Handy–Bessis bounds for a superconducting island with Josephson energy −12 cos φ − 0.4 cos 2φ − 6 cos 3φ − 2.4 cos 4φ

A superconducting island has H = 4n² + V in units of its charging energy e²/2C, with V = −12 cos φ − 0.4 cos 2φ − 6 cos 3φ − 2.4 cos 4φ. The phase φ has period 2π, and n = −i d/dφ counts Cooper pairs, with no cut-off. V has a local minimum of −20.8 at φ = 0; local minima of −2.42 at φ ≈ ±1.70; local maxima of 1.46 at φ ≈ ±1.09; a local maximum of 15.2 at φ = π. Bound the lowest level, E₀.

Bounds, including derived ones, are rounded outwards (lower ones down, upper ones up). Widths come from the printed numbers.

The lowest state has no node, so cₜ = ∫ψ cos tφ dφ are the moments of a positive measure. For a test function h, (H − E)h = R with
  R = −4h″ + (−12 cos φ − 0.4 cos 2φ − 6 cos 3φ − 2.4 cos 4φ − E)h.
At E = E₀, ∫Rψ dφ = 0. Taking h = cos tφ gives
  −1.2cₜ₊₄ − 3cₜ₊₃ − 0.2cₜ₊₂ − 6cₜ₊₁ + [4t² − E]cₜ − 6cₜ₋₁ − 0.2cₜ₋₂ − 3cₜ₋₃ − 1.2cₜ₋₄ = 0
With c₀ = 1, in terms of E, c₁, c₂ and c₃,
  c₄ = (−5E − 60c₁ − 2c₂ − 30c₃)/12
  c₅ = (−120 + 25E + 376c₁ − 20Ec₁ − 170c₂ + 122c₃)/24
  c₆ = (1776 − 365E − 6600c₁ + 300Ec₁ + 4330c₂ − 120Ec₂ − 2490c₃)/144
  c₇ = (−9360 + 2375E + 39112c₁ − 1460Ec₁ − 22510c₂ + 600Ec₂ + 24446c₃ − 240Ec₃)/288
  c₈ = (178320 − 82295E + 600E² − 1173960c₁ + 35700Ec₁ + 374542c₂ − 8520Ec₂ − 644670c₃ + 7200Ec₃)/1728

Their Toeplitz matrix must be positive. Where that fails, some h has R > 0, which the integral above forbids at E₀. At E = −12,
  h = 10 + 5 cos 2φ + cos 4φ
  h″ = −20 cos 2φ − 16 cos 4φ
  R = 117.8 − 168 cos φ + 129.8 cos 2φ − 96 cos 3φ + 51 cos 4φ − 21 cos 5φ − 6.2 cos 6φ − 3 cos 7φ − 1.2 cos 8φ
R is positive, with minimum 3.2 at φ = 0. As h > 0 too, the local energy E + R/h exceeds E, and E₀ > −12 (Barta).
At E = −9.42,
  h = 643 + 865 cos φ + 385 cos 2φ + 170 cos 3φ + 75 cos 4φ + 24 cos 5φ + 8 cos 6φ + 2 cos 7φ + cos 8φ
  h″ = −865 cos φ − 1540 cos 2φ − 1530 cos 3φ − 1200 cos 4φ − 600 cos 5φ − 288 cos 6φ − 98 cos 7φ − 64 cos 8φ
  R = 190.06 − 237.5 cos φ + 165.9 cos 2φ − 138.8 cos 3φ + 118.5 cos 4φ − 102.32 cos 5φ + 84.16 cos 6φ − 76.96 cos 7φ + 89.82 cos 8φ − 59.2 cos 9φ − 15.8 cos 10φ − 5.4 cos 11φ − 1.2 cos 12φ
R is positive, with minimum 9.6 at φ ≈ ±1.25. Also h > 0, so E₀ > −9.42.
At E = −6,
  h = −2 − 10 cos φ − 4 cos 2φ − cos 3φ − cos 4φ
  h″ = 10 cos φ + 16 cos 2φ + 9 cos 3φ + 16 cos 4φ
  R = 53 − 33.6 cos φ + 13.8 cos 2φ + 14 cos 3φ − 28.4 cos 4φ + 30.2 cos 5φ + 8 cos 6φ + 4.2 cos 7φ + 1.2 cos 8φ
R is positive, with minimum 2.6 at φ ≈ ±1.63. Here h changes sign at φ ≈ ±1.43. Kept only where h < 0, so that hR < 0, the test function is a trial state of energy below E, so E₀ < −6.
At E = −9.33,
  h = −626 − 893 cos φ − 384 cos 2φ − 174 cos 3φ − 74 cos 4φ − 25 cos 5φ − 8 cos 6φ − 2 cos 7φ − cos 8φ
  h″ = 893 cos φ + 1536 cos 2φ + 1566 cos 3φ + 1184 cos 4φ + 625 cos 5φ + 288 cos 6φ + 98 cos 7φ + 64 cos 8φ
  R = 205.02 − 261.49 cos φ + 164.88 cos 2φ − 101.82 cos 3φ + 34.58 cos 4φ + 20.55 cos 5φ − 66.84 cos 6φ + 79.14 cos 7φ − 87.93 cos 8φ + 60.4 cos 9φ + 15.8 cos 10φ + 5.4 cos 11φ + 1.2 cos 12φ
R is positive, with minimum 5.1 at φ ≈ ±0.288. Here h changes sign at φ ≈ ±3.01, so E₀ < −9.33.
The table has the best bounds found as more moments are used, each with an exactly checked h. Diagonalization guides the search for E. The interval's width is relative to the first excitation energy, E₁ − E₀ ≈ 12.7.

moments up to | largest parity block | E₀ | width | seconds
harmonic 4 | 3 | [−20.9, 15.3] | 2.9 | 0.04
harmonic 6 | 4 | [−15.2, 1.4] | 1.3 | 0.04
harmonic 8 | 5 | [−11.1, −6.7] | 0.35 | 0.04
harmonic 10 | 6 | [−9.68, −9.05] | 0.050 | 0.06
harmonic 12 | 7 | [−9.408, −9.341] | 0.0053 | 0.07
harmonic 14 | 8 | [−9.3778, −9.3721] | 4.5×10⁻⁴ | 0.07
harmonic 16 | 9 | [−9.37512, −9.37474] | 3.0×10⁻⁵ | 0.09
harmonic 20 | 11 | [−9.3749299, −9.3749288] | 8.7×10⁻⁸ | 0.1

E₀ is concave in the coefficient of cos φ in V, with slope ⟨cos φ⟩. The same method gives E₀ ≥ −10.24817 at −13 and E₀ ≥ −8.506574 at −11. The chords to E₀ ≤ −9.3749288 at −12 put ⟨cos φ⟩ in [0.8683, 0.8733], and diagonalization gives 0.8709.

Perturbation theory about the free island multiplies its lowest state by 1 + h₁ + h₂ + …, with
  h₁ = (720 cos φ + 6 cos 2φ + 40 cos 3φ + 9 cos 4φ)/240
Its partial sums, of the terms as rounded, compare with the best bounds on E₀ as follows.

order | energy term | sum | (sum − nearer bound)/(E₁ − E₀)
0 and 1 | 0 | 0 | 0.74
2 | −18.55 | −18.55 | −0.72
3 | ≈ −2.68 | −21.23 | −0.93
4 | ≈ 57.86 | 36.63 | 3.6
5 | ≈ 21.25 | 57.88 | 5.3
6 | ≈ −422.58 | −364.70 | −28

Let E* be the lowest level for V = −12 cos φ − 0.4 cos 2φ − 3 cos 3φ − 2.4 cos 4φ. With test functions h,
  R = −4h″ + (−12 cos φ − 0.4 cos 2φ − 3 cos 3φ − 2.4 cos 4φ − E)h
  −1.2cₜ₊₄ − 1.5cₜ₊₃ − 0.2cₜ₊₂ − 6cₜ₊₁ + [4t² − E]cₜ − 6cₜ₋₁ − 0.2cₜ₋₂ − 1.5cₜ₋₃ − 1.2cₜ₋₄ = 0
  c₄ = (−5E − 60c₁ − 2c₂ − 15c₃)/12
  c₅ = (−240 + 25E + 452c₁ − 40Ec₁ − 290c₂ + 19c₃)/48
  c₆ = (3504 − 335E − 9900c₁ + 600Ec₁ + 11470c₂ − 480Ec₂ − 3045c₃)/576
At E = −8.7,
  h = 127 + 145 cos φ + 60 cos 2φ + 20 cos 3φ + 10 cos 4φ + 3 cos 5φ + cos 6φ
  h″ = −145 cos φ − 240 cos 2φ − 180 cos 3φ − 160 cos 4φ − 75 cos 5φ − 36 cos 6φ
  R = 180.9 − 208.1 cos φ + 144 cos 2φ − 112.1 cos 3φ + 54.5 cos 4φ − 7.9 cos 5φ + 30.7 cos 6φ − 45.6 cos 7φ − 16.7 cos 8φ − 5.1 cos 9φ − 1.2 cos 10φ
R is positive, with minimum 11 at φ ≈ ±0.762. Also h > 0, so E* > −8.7.
At E = −8.1,
  h = −112 − 165 cos φ − 60 cos 2φ − 22 cos 3φ − 10 cos 4φ − 3 cos 5φ − cos 6φ
  h″ = 165 cos φ + 240 cos 2φ + 198 cos 3φ + 160 cos 4φ + 75 cos 5φ + 36 cos 6φ
  R = 139.8 − 120.1 cos φ + 48 cos 2φ + 18.9 cos 3φ − 42.5 cos 4φ + 34.1 cos 5φ − 27.1 cos 6φ + 48 cos 7φ + 16.7 cos 8φ + 5.1 cos 9φ + 1.2 cos 10φ
R is positive, with minimum 9.1 at φ ≈ ±0.408. Here h changes sign at φ ≈ ±2.44, so E* < −8.1.
Moments up to harmonic 20 put E* in [−8.4054490, −8.4054486], and E* − E₀ in [0.9694798, 0.9694813].